Casimir bounds for Ni₇Cu₂ as a 9-site fragment of the face-centred cubic lattice

Sites 1, 2, 5…9 are Ni²⁺ (s = 1); sites 3, 4 are Cu²⁺ (s = 1/2). H = Σ J Sᵢ·Sⱼ over 13 bonds (model values, cm⁻¹):
J = 20 on 3–5, 3–9, 4–5, 4–9
J = 4 on 1–6, 1–8, 2–7, 2–8, 5–6, 5–7, 5–9, 6–8, 7–8
Bound E₀, the lowest of its 8748 energies, by splitting H into solvable pieces.

Bounds are rounded outwards (lower ones down, upper ones up). Gaps, the slack and its shares come from the printed numbers.

If H is a sum of pieces, E₀ is at least the sum of their lowest eigenvalues. S(A) sums the spins on the sites A, so S(A)² = Σ s(s+1) + 2Σ Sᵢ·Sⱼ. Two such spins of sizes a and b, coupled to c (written a ⊗ b → c), have S(A)·S(B) = [c(c+1) − a(a+1) − b(b+1)]/2. Images are under the 4 symmetries generated by (1 2)(6 7) and (3 4).

Minimizing each bond, E₀ ≥ −9×4×1×(1 + 1) − 4×20×(1/2)×(1 + 1) = −152. That would need S₅·S(3,4,6,7,9) = −2×1 − 3×2 = −8, below its minimum −5.

A star is a site with some of its neighbours. A linear program shares the couplings among stars:
  2 S₅·S(3,4,6,7,9) ≥ −2×1×(4 + 1) = −10
  2 S₈·S(1,2,6,7) ≥ −2×1×(4 + 1) = −10
  2 S₆·S(1,5,8) ≥ −2×1×(3 + 1) = −8; likewise S₇·S(2,5,8)
  2 S₉·S(3,4,5) ≥ −2×1×(2 + 1) = −6
  2 S₁·S(6,8) ≥ −2×1×(2 + 1) = −6; likewise S₂·S(7,8)
  18 S₃·S(5,9) ≥ −18×(1/2)×(2 + 1) = −27; likewise S₄·S(5,9)
Pairs in several pieces get their full J: 2×2 = 4 on 1–6, 1–8, 5–6, 5–9, 6–8; 18 + 2 = 20 on 3–5, 3–9 (and pairs equivalent by symmetry). So E₀ ≥ −10 − 10 − 2×8 − 6 − 2×6 − 2×27 = −108. No weights do better: ⟨Sᵢ·Sⱼ⟩ = −1.75 on 1–6, 2–7; −1.25 on 1–8, 2–8, 6–8, 7–8; −0.75 on 3–5, 3–9, 4–5, 4–9; −1 on 5–6, 5–7; −1.5 on 5–9 obeys all such inequalities at this energy. But it makes S(1,6,8)² = 6 + 2×(−1.75 − 2×1.25) = −2.5, below its minimum 0.

Adding triangles:
  2 S(1,6,8)² ≥ 0; likewise S(2,7,8)²
  18 S₃·S(5,9) ≥ −18×(1/2)×(2 + 1) = −27; likewise S₄·S(5,9)
  S(3,5,9)² ≥ (1/2)×(3/2) = 0.75; likewise S(4,5,9)²
  4 S₅·S(6,7) ≥ −4×1×(2 + 1) = −12
Pairs in several pieces get their full J: 18 + 2 = 20 on 3–5, 3–9; 2×2 = 4 on 5–9 (and pairs equivalent by symmetry). Subtract the squares' s(s+1) terms, 16×2 + 2×0.75 = 33.5. So E₀ ≥ −2×27 + 2×0.75 − 12 − 33.5 = −98. Bicliques such as S(3,4)·S(5,9) gain nothing.

S(A)², S(B)² and S(A)·S(B) commute, so mixed pieces are solvable too, bonded or not:
  4 S₆·S(1,5,8) + S(1,5,8)² is least at 1 ⊗ 2 → 1: 4×(−3) + 6 = −6 [2 images]
  20 S₃·S(5,9) + S(5,9)² is least at 1/2 ⊗ 2 → 3/2: 20×(−1.5) + 6 = −24 [2 images]
  −2 S₅·S(1,8) + S(1,8)² is least at 1 ⊗ 1 → 2: −2×1 + 2 = 0 [2 images]
Pairs in several pieces get their full J: 2 − 2 = 0 on 1–5; 2×2 = 4 on 1–8, 5–9; 2×2 − 2×2 = 0 on 5–8 (and pairs equivalent by symmetry). Subtract the squares' s(s+1) terms, 14×2 = 28. So E₀ ≥ −2×6 − 2×24 − 28 = −88.

Any state's mean energy bounds E₀ from above. A collinear state with 3, 4, 6, 7 down frustrates 1–8, 2–8, 5–9 and gives −4×10 − 6×4 + 3×4 = −52. In a coupled state Sᵢ acts as gᵢS(A) (projection theorem), with g = 1 at first. Joining A to B adds the energy K times the product S(A)·S(B), where K = Σ J gᵢgⱼ over the bonds between them:
  Align S(1,2) to 2: g = 1/2.
  Align S(3,4) to 1: g = 1/2.
  Align S(5,9) to 2: g = 1/2, inner bonds 4×1 = 4.
  Align S(6,7) to 2: g = 1/2.
  S(3,4) with S(5,9), 1 ⊗ 2 → 1: product (2 − 2 − 6)/2 = −3, K = 4×20×(1/2)×(1/2) = 20, energy −60; g scales by (2 − 3)/2 = −1/2 and 3/2.
  S(3,4,5,9) with S(6,7), 1 ⊗ 2 → 1: product (2 − 2 − 6)/2 = −3, K = 2×4×(1/2)×(3/4) = 3, energy −9; g scales by (2 − 3)/2 = −1/2 and 3/2.
  S(3…7,9) with S₈, 1 ⊗ 1 → 1: product (2 − 2 − 2)/2 = −1, K = 2×4×(3/4) = 6, energy −6; g scales by 1/2 and 1/2.
  S(1,2) with S(3…9), 2 ⊗ 1 → 1: product (2 − 6 − 2)/2 = −3, K = 2×4×(3/8)×(1/2) + 2×4×(1/2)×(1/2) = 3.5, energy −10.5.
So E₀ ≤ 4 − 60 − 9 − 6 − 10.5 = −81.5, with S = 1.

method | certified E₀ | relative gap to −83.433
13 bonds | ≥ −152.000 | 82%
+ 53 stars | ≥ −108.000 | 29%
+ 4 triangles | ≥ −98.000 | 17%
+ 2 bicliques | ≥ −98.000 | 17%
6 pieces as above | ≥ −88.000 | 5.5%
SDP, ⟨O†O⟩ ≥ 0 for O linear in the spins (19 moments, <0.1 s) | ≥ −129.980 | 56%
SDP, O quadratic (258 moments, 0.1 s) | ≥ −84.668 | 1.5%
collinear | ≤ −52.000 | 38%
coupled | ≤ −81.500 | 2.3%
diagonalization (blocks ≤ 385, <0.1 s) | −83.434 to −83.433 | 0

Uncertified ⟨Sᵢ·Sⱼ⟩, averaged over images, in the ground state (coupled state in brackets): −0.961 (−0.563) on 1–6, −0.686 (−0.750) on 1–8, −0.688 (−0.750) on 3–5, −0.798 (−0.750) on 3–9, −1.125 (−1.125) on 5–6, 0.970 (1.000) on 5–9, −0.711 (−0.750) on 6–8. The last split's slack, −83.433 + 88 = 4.567, divides among its pieces by how far their means in that state (from unrounded correlations) exceed their minima:
piece | mean | minimum | share with images
4 S₆·S(1,5,8) + S(1,5,8)² | −4.84 | −6 | 51%
−2 S₅·S(1,8) + S(1,8)² | 0.91 | 0 | 40%
20 S₃·S(5,9) + S(5,9)² | −23.78 | −24 | 10%
Rounding makes the shares total 101%.

Diagonalization finds S = 1 for the ground state. It puts other total spins, led by 0, above −83.070, so at least 0.363 cm⁻¹ higher.